Six spin-polarized electrons on Haldane's sphere at 2l = 19 with V₁ and V₃ repulsion

N = 6 spin-polarized electrons share the 20 orbitals of one Landau level on a sphere, a finite shell with l = 19/2. That is the value 2l = (7/2) N − 2 of Jain's ν = 2/7 state. With n_m the number of pairs of angular momentum 2l − m (m odd), and Haldane's pseudopotentials V_m as coefficients,
H = n₁ + 0.1 n₃.
Bound the ground-state energy E.

Bounds are rounded outwards (lower ones down, upper ones up). Gaps come from the printed numbers.

The 10 numbers n_m ≥ 0 sum to 15. Spread evenly over the pair states they give 3.182, the mean energy of all 38,760 states. The occupations 10000000111100000001 of the L_z orbitals give E ≤ 1.115. An unrestricted determinant (80 ms) gives E ≤ 0.637. The best vector in 1,242 occupation states (50 ms) gives E ≤ 0.237. Gaps to the best upper bound are given as shares of the 2.945 gained below that mean.

Minimizing ⟨H⟩ over mean n_m, under conditions that every state obeys, bounds E from below. The rank-k density multipole has the square G_k = 6 + 2 Σ R_k(m) n_m ≥ 0, where the 6j symbol in R_k(m) = 20(−1)^m{19/2 19/2 19−m; 19/2 19/2 k} makes it a polynomial in x = (19 − m)(20 − m)/199.5 − 1: R₁ = x, R₂ = (399 x² + 2 x − 133)/264.
The G_k with k ≤ 16 leave the bound at the trivial 0. So does the full linear program, which leaves a gap of 8.0%.

For cubic O, O†O + OO† has no three-body part, so it constrains the n_m too. Its positivity for O = a†a†a† (T1: 24 blocks up to 3×3, 40 ms) leaves the bound as it is. Adding O = a†a†a (T2: 28 blocks up to 10×10, 0.1 s) gives 0.174 (gap 2.1%). In all, 0.174 ≤ E ≤ 0.237, with the lower bound from the run with T2, whose own certificate isn't printed.

The mean n_m at each optimum, and the structure factor from all the unrounded n_m (uncertified):
m | x | spread evenly | linear program | + T1, T2 | best trial
1 | 0.71 | 2.92 | 0 | 0.00 | 0.002
3 | 0.36 | 2.61 | 0 | 1.74 | 2.35
5 | 0.05 | 2.29 | 9.47 | 6.59 | 5.06
7 | −0.22 | 1.97 | 2.51 | 2.20 | 2.93
9 | −0.45 | 1.66 | 0 | 0.91 | 1.30
11 | −0.64 | 1.34 | 0 | 0.54 | 0.60
13 | −0.79 | 1.03 | 0 | 0.69 | 0.58
15 | −0.90 | 0.71 | 0 | 0.97 | 0.95
17 | −0.97 | 0.39 | 2.26 | 1.14 | 0.97
19 | −1.00 | 0.08 | 0.76 | 0.23 | 0.26
G_k/6 for k = 1, …, 12, linear program: 0, 0, 0.08, 3.14, 0.51, 0.61, 0.09, 1.87, 1.48, 1.24, 0.48, 0.
+ T1, T2: 0.00, 0.12, 0.40, 2.13, 1.06, 0.69, 0.69, 1.21, 1.29, 0.92, 0.54, 0.28.
Best trial: 0.00, 0.12, 0.54, 1.93, 0.95, 0.92, 0.87, 1.07, 1.02, 0.84, 0.63, 0.49.

With the same H and other fluxes:
2l | E ≥ | E ≤
17 | 0.338 | 0.436
18 | 0.250 | 0.348
19 | 0.174 | 0.237
20 | 0.107 | 0.193
The cusp E(18) + E(20) − 2E(19) lies between −0.117 and 0.193, which leaves its sign open.